Rotational levels of ²⁴Mg¹⁰⁷Ag up to J = 80

For the ²Σ⁺ state of ²⁴Mg¹⁰⁷Ag, with electron spin ignored, let ρ = r/(2.626 Å) > 0 be the scaled bond length and z = 1 − 1/ρ. At rotational quantum number J, in cm⁻¹,

H_J = 0.1248(−d²/dρ² + J(J + 1)/ρ²) + V, V = 86200z² − 121000z³ − 132000z⁴ − 274000z⁵ + 3100000z⁶.

The constant B = 0.1248 belongs to the reduced mass 19.59 u. V was fitted to B3LYP/def2-TZVPP energies from 2.32 to 3.18 Å (rms error 1 cm⁻¹ about its unrounded minimum) and made to keep a single well outside that range; the rounded numbers define H_J.

Bound the lowest eigenvalue E(J) for J ≤ 80, and the rotational constant B₀ = 0.1248⟨1/ρ²⟩ of the J = 0 state. All claims are about this model, not about experiment.

Bounds, including the coefficients of linear ones, the range of B₀'s percentage change and any figure marked "at least", are rounded outwards (lower ones down, upper ones up). Gaps and percentages come from the printed numbers.

By Sturm's theorem V ≥ 55150(z − 0.00045)² − 0.04 for all z < 1. The right side is Kratzer's potential, 55150/ρ² − 110250.4/ρ + 55100.34. Its 1/ρ² term joins the centrifugal one, leaving a Coulomb problem at any J. With g = 55150/0.1248 = 441907.051 and n = ½ + √(g + (J + ½)²),

E(J) ≥ 55150·0.99955²·(1 − g/n²) − 0.04.

At J = 0, n = 665.261086 and E ≥ 82.7; at J = 80, n = 670.117280 and E ≥ 877.2. The curve 54900z², also under V and with its own g = 439903.846, gives a lower bound β on the next level when n is raised by 1.

Trial functions ρ^p exp(−bρ) have rational moments. For J = 0 take p = 828.1 and b = 826, so that (1656.2 − k)⟨zᵏ⁺¹⟩ = (4.2 − 2k)⟨zᵏ⟩ + k⟨zᵏ⁻¹⟩ and ⟨z⟩ = 0.00254, ⟨z²⟩ = 0.00060753, ⟨z³⟩ = 3.14×10⁻⁶, ⟨z⁴⟩ = 1.10×10⁻⁶, ⟨z⁵⟩ = 5.07×10⁻⁹ and ⟨z⁶⟩ = 3.31×10⁻⁹. The kinetic energy is 0.1248·826²/1655.2 = 51.443 and ⟨V⟩ = 52.369 − 0.380 − 0.145 − 0.001 + 0.010. The sum ε, rounded up below, is an upper bound, and with the variance σ² Temple's lower bound is ε − σ²/(β − ε).

J | Kratzer's bound | p | b | ε | σ² | β | Temple's bound
0 | 82.7 | 828.1 | 826 | 103.30 | 19.9 | 247.5 | 103.15
20 | 134.9 | 827.6 | 825 | 155.46 | 19.9 | 299.5 | 155.31
40 | 286.0 | 824 | 820 | 306.59 | 20.3 | 450 | 306.44
60 | 534.3 | 820.5 | 814 | 555.63 | 20.5 | 697.4 | 555.47
80 | 877.2 | 814.8 | 805 | 900.79 | 21.0 | 1039.1 | 900.63

At J = 80 the gap between the bounds, relative to the rotational energy 797.5, is 3.0% with Kratzer's curve (200 ms) and 0.020% with Temple's (60 ms, given β). Mixing in the powers ρ^(p−2) to ρ^(p+2) gives [900.74971, 900.74987], or 2.0×10⁻⁵% (3 ms, given β, p and b), and with ρ^(p−4) to ρ^(p+4) the gap is 1.3×10⁻⁷% (5 ms). Those nine functions give 103.263148 ≤ E(0) ≤ 103.263149, 155.417520 ≤ E(20) ≤ 155.417521, 306.548933 ≤ E(40) ≤ 306.548934, 555.587195 ≤ E(60) ≤ 555.587196 and 900.749845 ≤ E(80) ≤ 900.749846.

H_J is linear in λ = J(J + 1), so E is a minimum of linear functions and concave in λ. It lies above the chord from λ = 0 to 6480, and below the line given by the J = 0 trial function, whose ⟨1/ρ²⟩ is 1652²/(1656.2·1655.2). For all 81 values of J at once,

103.263 + 0.123068λ ≤ E(J) ≤ 103.3 + 0.124243λ.

At J = 40 (λ = 1640) this reads 305.09452 ≤ E ≤ 307.05852. The chord loses 1.5 there, against 21 for Kratzer's curve.

B₀ is the slope at λ = 0, so it lies between the slopes of the chords on either side. The operator is just as well defined for the unphysical λ = ±¼. Thirteen functions give E ≥ 103.232085276 at λ = −¼, E ≤ 103.263148671 at 0 and E ≥ 103.294212041 at ¼, so 0.12425348 ≤ B₀ ≤ 0.12425358. Zero-point motion thus changes the rotational constant of ²⁴Mg¹⁰⁷Ag by −0.4380% to −0.4378%. Dunham's first-order estimate, with ω = 2√(0.1248·86200) and a₁ = −121000/86200 − 2, is B + 3B²(1 + a₁)/ω = 0.12425857, too high by at least 4.9×10⁻⁶.

Concavity also makes the rigid rotor E(0) + B₀λ an upper bound. Its certified excess, beside the usual centrifugal estimate (0.1248²/86200)λ², is:

J | excess | estimate
20 | [0.032088, 0.032133] | 0.031873
40 | [0.48992, 0.49009] | 0.48597
60 | [2.44368, 2.44406] | 2.4204
80 | [7.67585, 7.67651] | 7.5870

At J = 80 the estimate is too low by at least 0.088.

Gaps and ratios use the printed bounds unless stated. Intermediate decimals and uncertified values are each rounded from full precision.